Tsirelson's bound for a Bell operator with 4 + 4 observables

Hermitian operators Aᵢ on one system and Bⱼ on another all square to 1. Let E₀ be the least mean of H over all such operators and all states. Does the bound for numbers ±1 still hold?
  (a) H = A₁(B₁ + B₂ + B₃) + A₂(B₁ − B₂ + B₃ − B₄) + A₃(B₁ − B₂ + B₄) + A₄(B₁ − B₄)
  (b) H = A₁(B₁ + B₂ + B₃) + A₂(B₁ − B₂ − B₃ + B₄) + A₃(B₁ + B₂ + B₄) + A₄(B₁ + B₄)
  (c) H = A₁(2B₁ + B₂ + B₃) + A₂(B₁ − 2B₂ + B₃ + B₄) + A₃(2B₁ + B₂ + 2B₄) + A₄(2B₁ + B₄)
  (d) H = A₁(2B₁ + B₂ + B₃) + A₂(2B₁ + 2B₂ − B₃ + 2B₄) + A₃(B₁ + 2B₂ − 2B₄) + A₄(2B₁ + 2B₄)

Bounds are rounded outwards (lower ones down, upper ones up). Percentages come from the rounded numbers as printed.

(a) Write H = Σ AᵢCᵢ. With numbers ±1, the best A's give −Σ|Cᵢ|, and B₁ = 1 loses nothing. The signs of the B's give Σ|Cᵢ| = 4 for ++++, 8 for +++−, 4 for ++−+, 4 for ++−−, 6 for +−++, 8 for +−+−, 4 for +−−+, 6 for +−−−. So classically H ≥ −8.

For operators, with braces for anticommutators,
  C₁² = 3 + {B₁, B₂} + {B₁, B₃} + {B₂, B₃}
  C₂² = 4 − {B₁, B₂} + {B₁, B₃} − {B₁, B₄} − {B₂, B₃} + {B₂, B₄} − {B₃, B₄}
  C₃² = 3 − {B₁, B₂} + {B₁, B₄} − {B₂, B₄}
  C₄² = 2 − {B₁, B₄}
Weights are chosen roughly in proportion to 1/√⟨Cᵢ²⟩ at a numerical minimum of ⟨H⟩. The anticommutators cancel or fit into squares: W = 3C₁² + 2C₂² + 4C₃² + 4C₄² = 37 − 3{B₁, B₂} + 5{B₁, B₃} − 2{B₁, B₄} + {B₂, B₃} − 2{B₂, B₄} − 2{B₃, B₄} = 57 − [(1/2)(3B₁ + 2B₂ − B₃ + 2B₄)² + (1/2)(−B₁ + 3B₃ + 2B₄)² + 2(B₁ − B₃)²] ≤ 57. As ⟨AᵢCᵢ⟩² ≤ ⟨Cᵢ²⟩, Cauchy–Schwarz gives ⟨H⟩² ≤ (1/3 + 1/2 + 1/4 + 1/4)·57 = 76, and E₀ ≥ −2√19 ≥ −8.7178.

In a singlet, spin components along unit vectors a and b have the mean product −a·b, so an Aᵢ along Cᵢ gives minus its length. With Pauli matrices Z and X, take B₁ = Z, B₂ = −(5/13)Z − (12/13)X, B₃ = (12/13)Z − (5/13)X, B₄ = −(4/5)Z + (3/5)X. Then
  C₁ = (20/13)Z − (17/13)X, of length √689/13
  C₂ = (202/65)Z − (4/65)X, of length 2√10205/65
  C₃ = (38/65)Z + (99/65)X, of length √11245/65
  C₄ = (9/5)Z − (3/5)X, of length 3√10/5
and ⟨H⟩ ≤ −8.6562, which breaks the classical bound.

Hence −8.7178 ≤ E₀ ≤ −8.6562, a gap of 9.4% of the trial state's violation of the classical bound (8.6562 − 8 = 0.6562).

(b) The signs of the B's give Σ|Cᵢ| = 8 for ++++, 6 for +++−, 8 for ++−+, 2 for ++−−, 6 for +−++, 2 for +−+−, 8 for +−−+, 4 for +−−−. So classically H ≥ −8.

For operators,
  C₁² = 3 + {B₁, B₂} + {B₁, B₃} + {B₂, B₃}
  C₂² = 4 − {B₁, B₂} − {B₁, B₃} + {B₁, B₄} + {B₂, B₃} − {B₂, B₄} − {B₃, B₄}
  C₃² = 3 + {B₁, B₂} + {B₁, B₄} + {B₂, B₄}
  C₄² = 2 + {B₁, B₄}
Then W = 3C₁² + 3C₂² + 3C₃² + 4C₄² = 38 + 3{B₁, B₂} + 10{B₁, B₄} + 6{B₂, B₃} − 3{B₃, B₄} = 73 − [(3/2)(−B₁ + 2B₂ − 2B₃)² + (−3B₁ + B₃ + 3B₄)² + (1/2)(B₁ − 2B₄)²] ≤ 73. So ⟨H⟩² ≤ (1/3 + 1/3 + 1/3 + 1/4)·73 = 365/4, and E₀ ≥ −√365/2 ≥ −9.5525.

Take B₁ = Z, B₂ = (3/5)Z + (4/5)X, B₃ = X, B₄ = (12/13)Z − (5/13)X. Then
  C₁ = (8/5)Z + (9/5)X, of length √145/5
  C₂ = (86/65)Z − (142/65)X, of length 2√6890/65
  C₃ = (164/65)Z + (27/65)X, of length √1105/13
  C₄ = (25/13)Z − (5/13)X, of length 5√26/13
and ⟨H⟩ ≤ −9.4805, which breaks the classical bound.

Hence −9.5525 ≤ E₀ ≤ −9.4805, a gap of 4.9% of the trial state's violation of the classical bound (9.4805 − 8 = 1.4805).

(c) The signs of the B's give Σ|Cᵢ| = 13 for ++++, 7 for +++−, 11 for ++−+, 7 for ++−−, 13 for +−++, 7 for +−+−, 9 for +−−+, 3 for +−−−. So classically H ≥ −13.

For operators,
  C₁² = 6 + 2{B₁, B₂} + 2{B₁, B₃} + {B₂, B₃}
  C₂² = 7 − 2{B₁, B₂} + {B₁, B₃} + {B₁, B₄} − 2{B₂, B₃} − 2{B₂, B₄} + {B₃, B₄}
  C₃² = 9 + 2{B₁, B₂} + 4{B₁, B₄} + 2{B₂, B₄}
  C₄² = 5 + 2{B₁, B₄}
Then W = 4C₁² + 4C₂² + 3C₃² + 4C₄² = 99 + 6{B₁, B₂} + 12{B₁, B₃} + 24{B₁, B₄} − 4{B₂, B₃} − 2{B₂, B₄} + 4{B₃, B₄} = 181 − [2(−3B₁ + B₂ + 2B₃ + B₄)² + 18(B₁ − B₄)² + 8(B₃ − B₄)²] ≤ 181. So ⟨H⟩² ≤ (1/4 + 1/4 + 1/3 + 1/4)·181 = 2353/12, and E₀ ≥ −14.0030.

Take B₁ = Z, B₂ = X, B₃ = Z, B₄ = Z. Then
  C₁ = 3Z + X, of length √10
  C₂ = 3Z − 2X, of length √13
  C₃ = 4Z + X, of length √17
  C₄ = 3Z, of length 3
and ⟨H⟩ = −3 − √10 − √13 − √17 ≤ −13.8909, which breaks the classical bound.

Hence −14.0030 ≤ E₀ ≤ −13.8909, a gap of 13% of the trial state's violation of the classical bound (13.8909 − 13 = 0.8909).

(d) The signs of the B's give Σ|Cᵢ| = 14 for ++++, 10 for +++−, 14 for ++−+, 10 for ++−−, 10 for +−++, 6 for +−+−, 10 for +−−+, 2 for +−−−. So classically H ≥ −14.

For operators,
  C₁² = 6 + 2{B₁, B₂} + 2{B₁, B₃} + {B₂, B₃}
  C₂² = 13 + 4{B₁, B₂} − 2{B₁, B₃} + 4{B₁, B₄} − 2{B₂, B₃} + 4{B₂, B₄} − 2{B₃, B₄}
  C₃² = 9 + 2{B₁, B₂} − 2{B₁, B₄} − 4{B₂, B₄}
  C₄² = 8 + 4{B₁, B₄}
Then W = 5C₁² + 3C₂² + 6C₃² + 5C₄² = 163 + 34{B₁, B₂} + 4{B₁, B₃} + 20{B₁, B₄} − {B₂, B₃} − 12{B₂, B₄} − 6{B₃, B₄} = 254 − [(1/4)(−4B₁ + B₂ + 4B₃ + 6B₄)² + (1/20)(−28B₁ + 21B₂ + 10B₄)² + (1/95)(19B₁ − 18B₂)² + (11/38)B₂²] ≤ 254. So ⟨H⟩² ≤ (1/5 + 1/3 + 1/6 + 1/5)·254 = 1143/5, and E₀ ≥ −15.1196.

Take B₁ = Z, B₂ = (12/13)Z + (5/13)X, B₃ = X, B₄ = (3/5)Z − (4/5)X. Then
  C₁ = (38/13)Z + (18/13)X, of length 2√442/13
  C₂ = (328/65)Z − (119/65)X, of length √121745/65
  C₃ = (107/65)Z + (154/65)X, of length √35165/65
  C₄ = (16/5)Z − (8/5)X, of length 8√5/5
and ⟨H⟩ ≤ −15.0651, which breaks the classical bound.

Hence −15.1196 ≤ E₀ ≤ −15.0651, a gap of 5.1% of the trial state's violation of the classical bound (15.0651 − 14 = 1.0651).